Bound states of a waveguide junction with three leads

↑ · · A · · B →
C D · E · · F ·
G H I J K L M N
↓ · · · O · P ·

The lettered columns are 2, 2, 3, 3, 2, 2, 2 and 3 wide, and the rows, from the top, 3, 2, 2 and 2 high. Each arrow continues its row or column to infinity. With hard walls, bound the eigenvalues λₙ of −∇² below the continuum.

Bounds are rounded outwards (lower ones down, upper ones up). Gaps and binding energies come from the printed numbers.

The leads are 2 and 3 wide, so the continuum's edge is π²/9 = 1.096623. Hersch's method gives each shared border its own number p, and adds p∫ψ² over that border to the energy on one side and −p∫ψ² on the other, which changes nothing in total. Each piece then separates into intervals with these Robin coefficients at their ends (∞ at walls), and λ₁ is at least the lowest piece's level. The table gives each interval's two coefficients and its ground state, with rounded constants and coordinates measured within the piece, and adds up the exact levels, each rounded down.

piece | x ends: ground state | y ends: ground state | level ≥
A | (∞, ∞): sin(πx/3) | (−0.41, ∞): sinh(0.283(3−y)) | 1.096 − 0.081 = 1.015
B | (∞, 0.29): sin(0.936x) | (−0.19, ∞): sin(0.363(3−y)) | 0.875 + 0.131 = 1.006
C | (∞, 0.07): sin(0.828x) | (0.01, 1.21): sin(0.573(2−y) + 0.44) | 0.684 + 0.328 = 1.012
D | (−0.07, ∞): sin(0.738(2−x)) | (−0.14, ∞): sin(0.685(2−y)) | 0.544 + 0.468 = 1.012
E | (∞, ∞): sin(πx/3) | (−0.32, 0.41): sinh(0.285(2−y) + 0.86) | 1.096 − 0.082 = 1.014
F | (∞, ∞): sin(πx/2) | (−1.19, 0.19): cosh(1.20(2−y) + 0.16) | 2.467 − 1.450 = 1.017
G | (∞, 0.08): sin(0.833x) | (1.21, −0.01): sin(0.560y + 0.43) | 0.694 + 0.313 = 1.007
H | (−0.08, 1.2): sin(0.507(2−x) + 0.40) | (∞, 0.14): sin(0.866y) | 0.257 + 0.749 = 1.006
I | (−1.2, 0.04): cosh(1.20(3−x) + 0.033) | (∞, ∞): sin(πy/2) | −1.444 + 2.467 = 1.023
J | (−0.04, 0.66): sin(0.329(3−x) + 0.46) | (∞, 0.32): sin(0.948y) | 0.108 + 0.898 = 1.006
K | (−0.66, 1.19): sinh(0.628(2−x) + 0.59) | (1.22, ∞): sin(1.19(2−y)) | −0.394 + 1.404 = 1.010
L | (−1.19, 0.19): cosh(1.20(2−x) + 0.16) | (∞, ∞): sin(πy/2) | −1.450 + 2.467 = 1.017
M | (−0.19, 1.21): sin(0.405(2−x) + 0.32) | (1.22, 1.19): cos(0.919y − 0.93) | 0.163 + 0.844 = 1.007
N | (−1.21, ∞): sinh(1.21(3−x)) | (∞, ∞): sin(πy/2) | −1.460 + 2.467 = 1.007
O | (∞, ∞): sin(πx/2) | (∞, −1.22): sinh(1.20y) | 2.467 − 1.441 = 1.026
P | (∞, ∞): sin(πx/2) | (∞, −1.22): sinh(1.20y) | 2.467 − 1.441 = 1.026

The leads at C and G, with p = −1.21, have π²/4 − 1.21² ≥ 1.003 and the lead at B, with p = −0.29, has π²/9 − 0.29² ≥ 1.012. So λ₁ ≥ 1.003.

Cutting off a lead 1.5 widths down with a Robin wall of coefficient κ leaves a tail that costs at least its threshold minus κ². So λₙ is at least the smaller of that and the cut region's n-th level, which finite elements bound by Lehmann–Goerisch. The same functions, with tails that decay at the rate κ, give upper bounds. Binding is the edge minus the upper bound.

n | widest lead's κ | lower | upper | binding/edge | gap/binding
1 | 0.1331 | 1.07881 | 1.07888 | 1.62% | 0.39%

Neumann cuts at the arrows' tails (Robin ones in narrower leads) leave level 2 at or above 1.207, so exactly one level lies below the edge. The maps give the trial probabilities in percent (uncertified).

n = 1, with 2% in the leads:
 ·  ·  · <1  ·  · <1  ·
24 22  · <1  ·  · <1  ·
25 26  1 <1 <1 <1 <1 <1
 ·  ·  ·  · <1  · <1  ·